Counting the levels of NaLi¹³⁺ under −5.12 at R = 5

An electron in ℝ³ has H = −½Δ − 11/r_A − 3/r_B in atomic units, with A and B fixed 5 apart. How many states, not counting spin, lie below E = −5.12?

Intervals for energies are rounded outwards (lower ends down, upper ends up). The percentage comes from the printed numbers.

The united atom, of charge 14, has n < 35/8 there, or 1 + 4 + 9 + 16 = 30 states. Separate atoms, each shifted by the other charge over R, have 1 + 4 + 9 = 14 on A under −113/25 and 1 on B under −73/25. The classical phase space holds 17.0. None of this is a proof.

With ξ = (r_A+r_B)/5, η = (r_B−r_A)/5 and axial angular momentum ±m, 2r_Ar_B(H + 5.12) splits into
X = −∂(ξ²−1)∂ + m²/(ξ²−1) + 64(ξ²−1) − 70ξ and Y = −∂(1−η²)∂ + m²/(1−η²) + 64(1−η²) − 40η.
Its positive prefactor keeps the number of negative directions, so each pair of eigenvalues with αᵢ + βⱼ < 0 is one level under −5.12, whose united-atom name has l = j+m and n = i+l+1. On Laguerre and Legendre series X and Y are diagonal plus squares. Dropping all squares gives αᵢ ≥ 16(2i+m+1) − m²/4 − 84.765625 and βⱼ ≥ l(l+1) − 40. Keeping the squares among the first N and L coefficients raises these floors, and setting the other coefficients to zero gives ceilings. That brackets the number of levels at each m:
N | L | m=0 | m=1 | m=2 | m≥3 | states | time
0 | 0 | 0–30 | 0–20 | 0–14 | 0–12 | 0–122 | 1 ms
2 | 3 | 3–25 | 2–15 | 1–9 | 0–4 | 9–81 | 5 ms
3 | 5 | 6–17 | 3–9 | 1–5 | 0–1 | 14–47 | 6 ms
4 | 7 | 7–11 | 3–4 | 1–2 | 0 | 15–23 | 6 ms
5 | 9 | 7–8 | 3 | 1 | 0 | 15–16 | 7 ms
6 | 12 | 7 | 3 | 1 | 0 | 15 | 9 ms

Here are the eigenvalues, each certified to a unit in its last place, and the last β with which each α has a negative sum. All of them grow with m, so the first empty m ends the list.
m = 0: α = −57.8, −30.4, 1.4, 36.8, …; β = −22.6, 10.5, 39.4, 51.9, 62.6, …. −57.8 pairs up to 51.9 (1sσ to 4fσ); −30.4 pairs up to 10.5 (2sσ, 3pσ); 1.4 pairs up to −22.6 (3sσ).
m = 1: α = −45.3, −15.5, 18.2, …; β = −5.0, 26.1, 52.5, …. −45.3 pairs up to 26.1 (2pπ, 3dπ); −15.5 pairs up to −5.0 (3pπ).
m = 2: α = −32.6, −0.6, …; β = 12.6, 41.7, …. −32.6 pairs up to 12.6 (3dδ).
m = 3: α = −19.7, …; β = 30.3, …. No sum is negative.
That makes exactly 7 + 2×(3 + 1) = 15 states.

Compared with the united atom, 4sσ, 4pσ, 4pπ, 4dσ, 4dπ, 4dδ, 4fπ, 4fδ and 4fφ have risen above −5.12. The last level in is 4fσ, in [−6.71, −6.70], and the first out is 5gσ, in [−4.70, −4.69]. Phase space was 13% too high.

At R = 2.5, X's last terms become 16(ξ²−1) − 35ξ, and Y's 16(1−η²) − 20η.
m = 0: α = −31.4, −19.6, −3.3, 16.2, …; β = −10.6, 6.6, 19.3, 23.8, 30.4, 39.7, …. −31.4 pairs up to 30.4 (1sσ to 5gσ); −19.6 pairs up to 19.3 (2sσ to 4dσ); −3.3 pairs up to −10.6 (3sσ).
m = 1: α = −26.9, −12.4, 5.6, …; β = −1.1, 14.2, 24.3, 30.6, …. −26.9 pairs up to 24.3 (2pπ to 4fπ); −12.4 pairs up to −1.1 (3pπ).
m = 2: α = −22.00, −5.37, …; β = 8.67, 22.19, …. −22.00 pairs up to 8.67 (3dδ).
m = 3: α = −16.8, …; β = 18.8, …. No sum is negative.
That makes exactly 9 + 2×(4 + 1) = 19 states. From R = 5, the list gains 4fπ, 4dσ and 5gσ.

At R = 10, X's last terms become 256(ξ²−1) − 140ξ, and Y's 256(1−η²) − 80η.
m = 0: α = −111.6, −52.3, 11.2, 78.6, …; β = −46.5, 18.5, 79.5, 108.3, 135.8, …. −111.6 pairs up to 108.3 (1sσ to 4fσ); −52.3 pairs up to 18.5 (2sσ, 3pσ); 11.2 pairs up to −46.5 (3sσ).
m = 1: α = −83.0, −21.5, 44.0, …; β = −13.0, 50.0, 108.8, …. −83.0 pairs up to 50.0 (2pπ, 3dπ); −21.5 pairs up to −13.0 (3pπ).
m = 2: α = −54.3, 9.2, …; β = 20.5, 81.6, …. −54.3 pairs up to 20.5 (3dδ).
m = 3: α = −25.6, …; β = 54.2, …. No sum is negative.
That makes exactly 7 + 2×(3 + 1) = 15 states.